Sum-rule bounds on the frontier π polarizability of methyl vinyl ketone

Methyl vinyl ketone, C₄H₆O, has the SMILES C=CC(C)=O, whose order numbers its heavy atoms. Its heavy atoms are held planar, with these (x, y, z) in Å and their images under x → −x: C1 (0, 0.50, 1.61), C2 (0, 1.09, 0.41), C3 (0, 0.38, −0.90), C4 (0, −1.14, −0.93), O5 (0, 1.04, −1.94), H on C1 (0, −0.58, 1.72), H on C1 (0, 1.08, 2.53), H on C4 (−0.88, −1.54, −0.42), H on C4 (0, −1.47, −1.97). The other hydrogens lie on the outer bisectors, with C–H = 1.09 Å. π means odd in x. Ĥ is the Coulomb Hamiltonian of 6 π electrons (32 more are frozen) in 6 orbitals: π₁² π₂² π₃² of Hartree–Fock (RHF) in cc-pVDZ, and the 3 virtual π combinations closest to the STO-3G space. Its rounded integrals define a finite-basis problem, not the continuum one. Energies are in Eh, with totals counted from E(RHF) = −229.822 Eh. The Fock levels are π₁ −0.600 (41% on C4), π₂ −0.500 (44% on O5), π₃ −0.391 (44% on C1), π₄ 0.176, π₅ 0.348 (36% on C2) and π₆ 0.640 (47% each on C4 and H). Percentages are uncertified weights of orbitals on atoms (all H together) and, below, of vectors in excitations i → a of the RHF determinant (only the largest are listed).

ψ is the lowest of 175 ¹A′ states (in Cs). An excited state n, at ω above it, has strength s = |⟨n|Z|ψ⟩|², where Z sums the electrons' coordinates. Bound α_zz = 2Σs/ω, and likewise α_yy, in atomic units, from the sums m_k = Σsωᵏ, which are expectation values in ψ, and a sharp floor under ω. Bounds are rounded outwards. Widths are taken from the printed bounds; other table entries, intermediate steps and diagnostics use unrounded values.

Z takes ψ into 174 excited ¹A′ states, as 66% π₃ → π₄, 9.7% π₁ → π₆ and 8.1% π₂ → π₄. The lowest (22% π₃ → π₄) has ω ≥ Δ = 0.371. Both ψ and Δ come from an untimed diagonalization, and are then verified. The sums are m₀ = 4.08765, m₁ = 2.03948, m₂ = 1.15601 and m₃ = 0.763200. Putting every ω at Δ gives Unsöld's α_zz ≤ 2m₀/Δ = 8.1753/0.371 ≈ 22.1. The mean is a₁ = m₁/m₀ = 0.49894, so by convexity α_zz ≥ 8.1753/0.49894 ≈ 16.3. With the variance b₁² = m₂/m₀ − a₁² ≈ 0.03387, the worst case is a 2×2 matrix with elements a₁, b₁ and a* that has one level at Δ. That needs a* = 0.371 + 0.03387/(0.49894 − 0.371) ≈ 0.6357, so α_zz ≤ 8.1753/(0.49894 − 0.03387/0.6357) ≈ 18.4. From m₃ the true element is a₂ ≈ 0.8477, and 8.1753/(0.49894 − 0.03387/0.8477) ≈ 17.81 is a lower bound again. In general the sums through m_2k fix k Lanczos steps, and α_zz = 2m₀/(a₁ − b₁²/(a₂ − b₂²/…)). As the derivatives of 1/ω alternate in sign, this is too low when cut off after a_k (Gauss), and too high when closed by the a* that puts a pole at Δ (Radau):
k | a_k | b_k | a* | α_zz ≥ | ≤ | width/middle
1 | 0.4989 | 0.1840 | 0.6357 | 16.3 | 18.4 | 12%
2 | 0.8477 | 0.1634 | 0.4970 | 17.81 | 17.92 | 0.62%
3 | 1.199 | 0.5089 | 0.7401 | 17.853 | 17.872 | 0.11%
4 | 1.146 | 0.3813 | 0.7290 | 17.8637 | 17.8666 | 0.016%

The 4 steps take 0.3 ms. At k = 2, Gauss puts the rounded strengths 3.450 at 0.420 and 0.638 at 0.927, and Radau 1.780 at 0.371, 1.825 at 0.498 and 0.483 at 0.975. The uncertified spectrum's main lines are 0.231 at 0.372 (22% π₃ → π₄), 2.91 at 0.412 (69% π₃ → π₄) and 0.168 at 0.590 (39% π₁ → π₄). Radau's pole at Δ gives 54% of its bound, but the real level only 7.0% of α_zz. The upper side has 49% of the unrounded slack. The oscillator strengths sum to 2m₁ = 4.08, against 6 active electrons.

Y takes ψ into 174 excited ¹A′ states, as 39% π₂ → π₅, 19% π₂ → π₄ and 11% π₃ → π₄. The lowest (22% π₃ → π₄) has ω ≥ Δ = 0.371. Here m₀ = 1.645, so α_yy ≤ 3.290/0.371 ≈ 8.87, and then:
k | a_k | b_k | a* | α_yy ≥ | ≤ | width/middle
1 | 0.5926 | 0.1544 | 0.4786 | 5.55 | 6.07 | 9.0%
2 | 0.7758 | 0.2523 | 0.5852 | 5.855 | 5.909 | 0.92%
3 | 1.149 | 0.5521 | 0.9119 | 5.880 | 5.892 | 0.20%

By each table's last row, the difference α_zz − α_yy lies in [11.9717, 11.9866], and its sign is settled at k = 1. At a frequency ν < 0.371, 2/ω becomes 1/(ω − ν) + 1/(ω + ν). At k = 4, the ν² coefficient of α_zz lies in [97.05, 97.35], and α_zz(ν) in:
ν | k = 1 | k = 2 | k = 4
0.11 | [17.2, 19.9] | [19.04, 19.24] | [19.1269, 19.1346]
0.22 | [20.3, 26.8] | [24.11, 24.96] | [24.409, 24.479]
0.33 | [29.1, 75.5] | [44.5, 60.2] | [47.3, 50.7]

Changing C3–C4 from 1.52 Å (moving its two sides rigidly), with new orbitals:
C3–C4 | Δ | m₀ | a₁ | b₁ | α_zz at k = 1 | at k = 4
1.30 Å | 0.370 | 4.044 | 0.5008 | 0.188 | [16.1, 18.2] | [17.6226, 17.6270]
1.70 Å | 0.372 | 4.108 | 0.4970 | 0.183 | [16.5, 18.5] | [18.0204, 18.0226]
1.80 Å | 0.372 | 4.116 | 0.4959 | 0.182 | [16.5, 18.6] | [18.1016, 18.1035]

So α_zz rises at each step from 1.30 Å to 1.80 Å.